Contact forces on a line: energy bounds for AAABBB with masses 1 : 2

Particles on a continuous line, at zero total momentum, have H = Σpᵢ²/2mᵢ − Σgᵢⱼ δ(xᵢ − xⱼ), with ħ = 1, masses m_A = 1 and m_B = 2, and couplings g_AA = 2, g_AB = 1 and g_BB = 3. Like particles are bosons. Bound the bottom E of the spectrum of AAABBB, and test its stability.

Bounds given as decimals are rounded outwards (lower ones down, upper ones up), and decimal values of ε down. Percentages come from the printed numbers.

Pairs. If the kinetic energy is shared out as Σaᵢⱼpᵢⱼ², with pᵢⱼ conjugate to xᵢ − xⱼ, each attractive pair contributes at least −g²/4a. With μ the reduced mass, the naive a = 1/(10μ) drops the pairs' overall motion, and Hall and Post's a = (mᵢ + mⱼ)/(2μΣm) does not. Their optimized version also mixes spectators' momenta into each pᵢⱼ (particles are numbered alphabetically). Percentages are gaps to the best upper bound, relative to its size.
The attractive pairs AA, AB and BB get a = (1/5, 3/20, 1/10) and E ≥ 3 × (−5) + 9 × (−5/3) + 3 × (−45/2) = −195/2 (171%), or a = (2/9, 1/4, 2/9) and E ≥ 3 × (−9/2) + 9 × (−1) + 3 × (−81/8) = −423/8 (47%). With p₁₂ = (p₁ − p₂)/2, p₁₄ = (p₁ − p₄)/2 − (7/40)(p₂ + p₃) − (3/10)(p₅ + p₆) and p₄₅ = (p₄ − p₅)/2, the shares can be a = (0.3750, 0.1600, 0.3077), rounded down, and E ≥ −44.00 (22%).

Orderings. Cut space into the orderings of the particles, and split each contact's g into shares y and y′ for the two orderings that meet there. In one ordering, give the particles numbers u that step up by y from left to right. Completing the squares |∂ᵢΨ + 2mᵢuᵢΨ|², with Σmu shifted to 0, absorbs those shares and leaves the energy ε = −2[Σmu² − (Σmu)²/Σm], so E ≥ min ε. One choice is y = g/2. Another is Barta's, 2mᵢuᵢ = −∂ᵢ ln ψ for ψ = exp(−Σκᵢⱼ|xᵢ − xⱼ|) with κ = μg, and then ε is ψ's local energy. Mirror images are counted together.
Here κ = 1 (AA), 2/3 (AB) and 3 (BB).
ordering | ε for y = g/2 | 2mu from ψ | its ε
AAABBB | −58 | −4, −2, 0, −4, 2, 8 | −31
AABABB | −250/9 | −4, −2, −16/3, 4/3, 2, 8 | −35
AABBAB | −295/9 | −4, −2, −16/3, 2/3, 8/3, 8 | −331/9
AABBBA | −50 | −4, −2, −16/3, 2/3, 20/3, 4 | −109/3
ABAABB | −322/9 | −4, −20/3, −2/3, 4/3, 2, 8 | −335/9
ABABAB | −13 | −4, −20/3, −2/3, 2/3, 8/3, 8 | −39
ABABBA | −232/9 | −4, −20/3, −2/3, 2/3, 20/3, 4 | −347/9
ABBAAB | −340/9 | −4, −20/3, −2/3, 2/3, 8/3, 8 | −39
BAAABB | −50 | −8, −8/3, −2/3, 4/3, 2, 8 | −113/3
BAABAB | −205/9 | −8, −8/3, −2/3, 2/3, 8/3, 8 | −355/9
Halving is limited by AAABBB, where u = (0, 1, 2, 5/2, 4, 11/2) and E ≥ −2[110 − 27²/9] = −58 (61%). Barta's choice is limited by BAABAB, and gives E ≥ −355/9 (9.5%).

Best shares. Maximizing min ε, with y + y′ ≥ g at each contact, is a convex problem, whose solution is rounded here. The last column compares its multipliers with the orderings' probabilities in the best one-term trial state shown below, each rounded so that they add up to 1.
ordering | y | ε | probability
AAABBB | 1, 1, −0.623, 1.5, 1.5 | −36.10 | 0.156 / 0.212
AABABB | 1, −0.04, 1.623, 0.124, 1.5 | −36.10 | 0.103 / 0.112
AABBAB | 1, −0.123, 1.5, 0.876, 0.841 | −36.10 | 0.106 / 0.105
AABBBA | 1, −0.243, 1.5, 1.5, 0.159 | −36.09 | 0.225 / 0.210
ABAABB | 0.509, 1.04, 1, 0.01, 1.5 | −36.09 | 0.067 / 0.063
ABABAB | 0.442, 1.123, 0.639, 0.99, 0.742 | −36.10 | 0.067 / 0.059
ABABBA | 0.337, 1.243, 0.5, 1.5, 0.258 | −36.11 | 0.136 / 0.118
ABBAAB | 0.362, 1.5, 0.361, 1, 0.663 | −36.11 | 0.069 / 0.059
BAAABB | 0.491, 1, 1, −0.108, 1.5 | −36.11 | 0.036 / 0.032
BAABAB | 0.558, 1, 0.5, 1.108, 0.638 | −36.09 | 0.035 / 0.030
So E ≥ −36.11, and with six decimals in y, E ≥ −36.094 (0.21%, 0.1 s).

Upper bounds. The state exp(−Σ c × gap between neighbours) is continuous if each rate c depends only on the two groups that the gap separates, and an ordering then has weight Π1/c, as does its mirror image.
Barta's ψ has c = 4 (A|AABBB), 8 (B|AAABB), 6 (AA|ABBB), 32/3 (AB|AABB), 10 (BB|AAAB), 6 (AAA|BBB) and 34/3 (AAB|ABB), and the weighted mean of its ε gives E ≤ −35.86. A sum of six such terms gives −36.017 (3.3 s).

Result. The same method bounds the fragments, whose energies are the break-up thresholds. For the whole cluster, −36.094 ≤ E ≤ −36.017. The thresholds obey E(AABBB) ≥ −26.609, E(BBB) + E(AAA) ≥ −22.000, E(ABBB) + E(AA) ≥ −21.880 and E(AAABB) ≥ −15.789, and the rest are no lower than the last, so AAABBB is stable by at least 9.4.